A moment bootstrap for the Kondo–Heisenberg model on the Lieb lattice at n = 1/2

Spin-½ electrons move on an infinite two-dimensional lattice with sites A, B and C in each cell. Each site i also has a localized spin ½, labelled i′. Each cell's bonds, with the far end's cell offset in brackets, are A–B, A–C, B–A(1,0), C–A(0,1). Coordination numbers are 4 for A, and 2 for B and C.

  H = Σ_bonds [−t T_ij + J′ S_i′·S_j′] + Σ_sites J_K S_i·S_i′,

with T_ij = Σ_σ (c†_iσ c_jσ + h.c.), n_i = n_i↑ + n_i↓ and S_i the spin at i. Here t = 1, J′ = 0.5 and J_K = 1. There are n = 1/2 electrons per site, or 3/2 per cell, and e is the ground-state energy per site. Which families of operators raise the lower bound on e most?

Bounds on e are rounded outwards (lower ones down, upper ones up). Gaps and percentages come from the rounded bounds.

For any operators O_a, the matrix ⟨O_a† O_b⟩ is positive semidefinite. The expectation values (moments) of a ground state averaged over the symmetries of H obey this. So the least energy of all symmetric moments that do, and that have the given density, is a lower bound, which a sum of squares certifies. Sites are named by position, so B10 is site B of cell (1,0). The equations of motion
  [c↑(A11), H] = −[c↑(B01) + c↑(C10) + c↑(B11) + c↑(C11)] + 0.5(S(A11′)·σ c(A11))↑,
  [c↑(B00), H] = −[c↑(A00) + c↑(A10)] + 0.5(S(B00′)·σ c(B00))↑
suggest which O to try, with σ the Pauli matrices.

Positive density matrices on single bonds, kept throughout, give e ≥ −1.9298. At that optimum the amplitudes g = ⟨c†_i↑ c_j↑⟩ around the unprimed orbital of site A have Σg² = 4 × 0.262² ≈ 0.275, above Pauli's limit ⟨n↑⟩(1 − ⟨n↑⟩) = 0.372 × 0.628 ≈ 0.234. Operators are taken from windows: those of radius 0 to 2, counted in bonds, around the sites A00 B00 hold 2, 6 and 12 sites. Taking as O every c_i and c†_i in the largest window gives −1.7497. That optimum has Σg² = 4 × 0.2132² ≈ 0.182. The orbital is empty, spin up, spin down or doubly occupied with probabilities 0.472, 0.1685, 0.1685 and 0.191, for which Cauchy–Schwarz allows 0.1685(√0.472 + √0.191)² ≈ 0.213. Adding b_iσ = (2n_i,−σ − 1)c_iσ and S_i′ c_i gives −1.6562. With windows of radius 0, 1 and 2 this bound is −1.9298, −1.7043 and −1.6562.

Upper bounds come from trial states. Uncorrelated sites, filled at random so as to minimize just the on-site terms, have energy −0.375. A Fermi sea among frozen local spins (a net spin of 0.17 per site) gives e ≤ −1.2659. Separate strips holding 7/8 of the bonds, in matrix-product states of bond dimension 120, give e ≤ −1.2430. A gap is the distance from a lower bound to −1.2659, relative to the energy −0.375 + 1.2659 = 0.8909 gained over the uncorrelated sites.

Each round now tries every remaining family and keeps the best. One-site operators fill the window of radius 2, and the others that of radius 1, which has 5 bonds. Here a pair i, j is a bond; a triple i, j, k is any three connected sites; l is two bonds from i; ñ_i = n_i − 1. Adjoints and all spin components are included, and an index may be primed. A ground state also has ⟨[H, O]⟩ = 0, which is tried for number-conserving O of low degree whose equation needs no new moments. Trials above a size limit were skipped. Each entry is the rise of the rounded lower bound, in percent of the distance 0.3903 from −1.6562 to the upper bound, and 0 stands for anything under 0.05.
family | new moments at first | round 1 | round 2 | round 3 | round 4 | round 5
{n_i, n_i², S_i S_i′, S_i, c†_i c_j} | 279 | 0.3 | 6.4 | kept | kept | kept
{c_i c_i, c_i c_j} | 38 | 0 | 0 | 0.7 | 0 | 0
ñ_i c_j | 104 | 0 | 0 | 0.9 | 0.1 | 0.1
S_i c_j | 330 | 4.6 | 4.8 | 2.6 | kept | kept
c†_i c_j c_j | 104 | 0 | 0 | 0.2 | 0 | 0
S_i S_j | 135 | 48.2 | kept | kept | kept | kept
S_i b_j | 330 | 0.3 | 1.2 | 0.2 | not tried | not tried
ñ_i b_j | 104 | 0.1 | 0 | 0.1 | 0 | 0
c†_i c_j c_k | 550 | 0 | 0 | 0.8 | not tried | not tried
ñ_i ñ_j c_k | 380 | 0 | 0 | 0 | not tried | not tried
c†_i c_l | 32 | 0 | 0 | 1.2 | 0.2 | kept
S_i c_l | 473 | 0.2 | 0 | 0.3 | not tried | not tried
⟨[H, O]⟩ = 0 | 0 | 0.1 | 0 | 0.1 | 0.1 | 0.1
Once S_i S_j is in, the gain from {n_i, n_i², S_i S_i′, S_i, c†_i c_j} grows from 0.3% to 6.4%. Once {n_i, n_i², S_i S_i′, S_i, c†_i c_j} is in, the gain from c†_i c_l grows from 0% to 1.2%.

In the ladder each row adds to those above it. The last columns are some uncertified means at one optimum. Sums and limits use their unrounded values.
added | moments | largest matrix | seconds for this solve alone | lower bound | gap | S_i·S_i′ on A | S_i·S_i′ on B and C | T_ij | S_i′·S_j′ | Σg² | its Cauchy–Schwarz limit
bonds only | 55 | 10 | <0.1 | −1.9298 | 75% | −0.034 | −0.034 | 1.050 | −0.745 | 0.275 | 0.184
c_i | 69 | 12 | <0.1 | −1.7497 | 54% | −0.169 | −0.169 | 0.853 | −0.665 | 0.182 | 0.213
{b_i, S_i′ c_i} | 171 | 36 | 0.1 | −1.6562 | 44% | −0.048 | −0.034 | 0.841 | −0.743 | 0.177 | 0.234
S_i S_j | 306 | 36 | 0.1 | −1.4679 | 23% | −0.177 | −0.088 | 0.813 | −0.400 | 0.165 | 0.230
{n_i, n_i², S_i S_i′, S_i, c†_i c_j} | 906 | 67 | 1 | −1.4428 | 20% | −0.103 | −0.082 | 0.827 | −0.378 | 0.171 | 0.231
S_i c_j | 1200 | 67 | 2 | −1.4328 | 19% | −0.086 | −0.070 | 0.827 | −0.382 | 0.171 | 0.232
c†_i c_l | 1398 | 81 | 3 | −1.4321 | 19% | −0.081 | −0.071 | 0.828 | −0.381 | 0.171 | 0.232
⟨[H, O]⟩ = 0 | 1398 | 81 | 3 | −1.4316 | 19% | −0.073 | −0.067 | 0.831 | −0.382 | 0.173 | 0.232
A spin with four neighbours has Σ_j S_i·S_j ≥ −1.5. In the row 'c_i', the unprimed orbital of site A holds a spin with probability 0.337, which allows −0.506, yet the sum is −0.672. The later rows respect this to 0.01 on that orbital.

From the bound −1.4316 after round 5, leaving out S_i S_j costs 0.1892; c_i costs 0.0512; {b_i, S_i′ c_i} costs 0.0282; {n_i, n_i², S_i S_i′, S_i, c†_i c_j} costs 0.0168; S_i c_j costs 0.0062; c†_i c_l costs 0.0007; ⟨[H, O]⟩ = 0 costs 0.0005.

The gap 0.1657 of the best bound splits among the terms of H by the difference of their uncertified means:
term | coefficient per site | mean in the bound | in the best trial state | part of the gap
S_i·S_i′ on A | 1/3 | −0.0727 | −0.0218 | 0.017
S_i·S_i′ on B and C | 2/3 | −0.0674 | −0.0109 | 0.038
T_ij | −4/3 | 0.8307 | 0.8136 | 0.023
S_i′·S_j′ | 2/3 | −0.3821 | −0.2500 | 0.088

Result: −1.4316 ≤ e ≤ −1.2659, a gap of 19%.